Frustrating spins 5/2 on a singly bridged pair of triangles

All 6 sites have spin s = 5/2. H = Σ J Sᵢ·Sⱼ over 7 bonds:
J = 2 on 4–5, 4–6
J = −1 on 1–2, 1–3, 3–4
J = x on 2–3, 5–6
As x rises from 0, bound the first point x* at which the ground state's total spin changes.

Bounds are rounded outwards (lower ones down, upper ones up), and the intercepts and slopes of the states' lines are rounded up. Percentages come from the printed bounds.

Write H = A + xB. For x ≤ 0, Lieb–Mattis applies to the sublattices {1,2,3,4} and {5,6}, of spins 4×5/2 = 10 and 2×5/2 = 5, so S = 5. Let E be the lowest energy with S = 5, and F that of the other 15 sectors. Certified diagonalization (0.5 s) gives, at x = 0:
S | multiplets | energy ≥ | slope ⟨B⟩ ≤
1 | 315 | −36.709 | −0.755
2 | 475 | −39.447 | 0.993
3 | 575 | −42.364 | 3.781
4 | 609 | −45.270 | 7.562
5 | 581 | −48.135 | 12.308
6 | 505 | −47.337 | 12.112
7 | 405 | −46.309 | 11.945
8 | 300 | −44.972 | 11.854
The 8 sectors left out have energy ≥ −43.187.

Split B into solvable pieces:
  S₂·S₃ ≥ −(5/2)×(5/2 + 1) = −8.75
  S₅·S₆ ≥ −(5/2)×(5/2 + 1) = −8.75
So B ≥ −8.75 − 8.75 = −17.5. By Weyl, F ≥ −47.337 − 17.5x while E's state at x = 0 gives E ≤ −48.134 + 12.308x, so x* ≥ 0.797/29.808 ≥ 0.0267.

E and F are concave, so they lie above their chords and below their states' lines ⟨A⟩ + x⟨B⟩. The spin holds while one of E's lines is under F's chords, and has changed once one of F's lines is under E's chords. A coarse scan first finds the spin changed at x = 1, so start there.
x = 1: E ≥ −39.612 with line −41.191 + 1.581x, and F ≥ −39.753 (S = 4) with line −41.168 + 1.416x.
  −48.134 + 12.308x minus F's chord is −0.797 at 0 and 3.927 at 1, so x* ≥ 1×0.797/4.724 ≥ 0.16.
  −41.168 + 1.416x minus E's chord is 6.967 at 0 and −0.14 at 1, so x* ≤ 1×6.967/7.107 ≤ 0.99.
x = 0.5: E ≥ −42.193 with line −47.474 + 10.564x, and F ≥ −41.699 (S = 4) with line −44.88 + 6.363x.
  [0, 0.5] is safe: at worst, where two of E's lines meet at 0.66/1.744, −43.476 < −43.070.
  −47.474 + 10.564x minus F's chord is −0.493 at 0.5 and 2.843 at 1, so x* ≥ 0.5 + 0.5×0.493/3.336 ≥ 0.57.
  −41.168 + 1.416x minus E's chord is 1.733 at 0.5 and −0.14 at 1, so x* ≤ 0.5 + 0.5×1.733/1.873 ≤ 0.97.
x = 0.8: E ≥ −40.111 with line −43.019 + 3.637x, and F ≥ −40.203 (S = 4) with line −42.807 + 3.257x.
  −47.474 + 10.564x minus F's chord is −0.493 at 0.5 and 1.1802 at 0.8, so x* ≥ 0.5 + 0.3×0.493/1.6732 ≥ 0.58.
  −42.807 + 3.257x minus E's chord is 1.0145 at 0.5 and −0.0904 at 0.8, so x* ≤ 0.5 + 0.3×1.0145/1.1049 ≤ 0.78.
x = 0.7: E ≥ −40.559 with line −44.386 + 5.47x, and F ≥ −40.59 (S = 4) with line −43.738 + 4.498x.
  −47.474 + 10.564x minus F's chord is −0.493 at 0.5 and 0.5108 at 0.7, so x* ≥ 0.5 + 0.2×0.493/1.0038 ≥ 0.598.
  −43.738 + 4.498x minus E's chord is 0.704 at 0.5 and −0.0304 at 0.7, so x* ≤ 0.5 + 0.2×0.704/0.7344 ≤ 0.692.
x = 0.65: E ≥ −40.8632 with line −45.2656 + 6.7732x, and F ≥ −40.8298 (S = 4) with line −44.1379 + 5.0896x.
  [0.5, 0.65] is safe: at worst, at 0.65, −40.863 < −40.830.
  −45.2656 + 6.7732x minus F's chord is −0.03322 at 0.65 and 0.06564 at 0.7, so x* ≥ 0.65 + 0.05×0.03322/0.09886 ≥ 0.666.
  −43.738 + 4.498x minus E's chord is 0.0489 at 0.65 and −0.0304 at 0.7, so x* ≤ 0.65 + 0.05×0.0489/0.0793 ≤ 0.681.
x = 0.67: E ≥ −40.7334 with line −44.8995 + 6.2183x, and F ≥ −40.7303 (S = 4) with line −43.9864 + 4.8601x.
  [0.65, 0.67] is safe: at worst, at 0.67, −40.733 < −40.731.
  −44.8995 + 6.2183x minus F's chord is −0.002939 at 0.67 and 0.04331 at 0.7, so x* ≥ 0.67 + 0.03×0.002939/0.046249 ≥ 0.6719.
  −43.9864 + 4.8601x minus E's chord is 0.003267 at 0.67 and −0.02533 at 0.7, so x* ≤ 0.67 + 0.03×0.003267/0.028597 ≤ 0.6735.

So 0.6719 ≤ x* ≤ 0.6735. The width is 0.24% of the lower end, and Weyl's bound reached 4.0% of that end. To first order in x, S = 4 would cross at (−45.27 + 48.135)/(12.308 − 7.562) ≈ 0.604. Classical spins start to cant near 0.500. Further diagonalization finds a ground state with S = 4 at x = 0.675, 1 and 1.5; S = 3 at x = 2 and 3; S = 4 at x = 5; S = 5 at x = 10.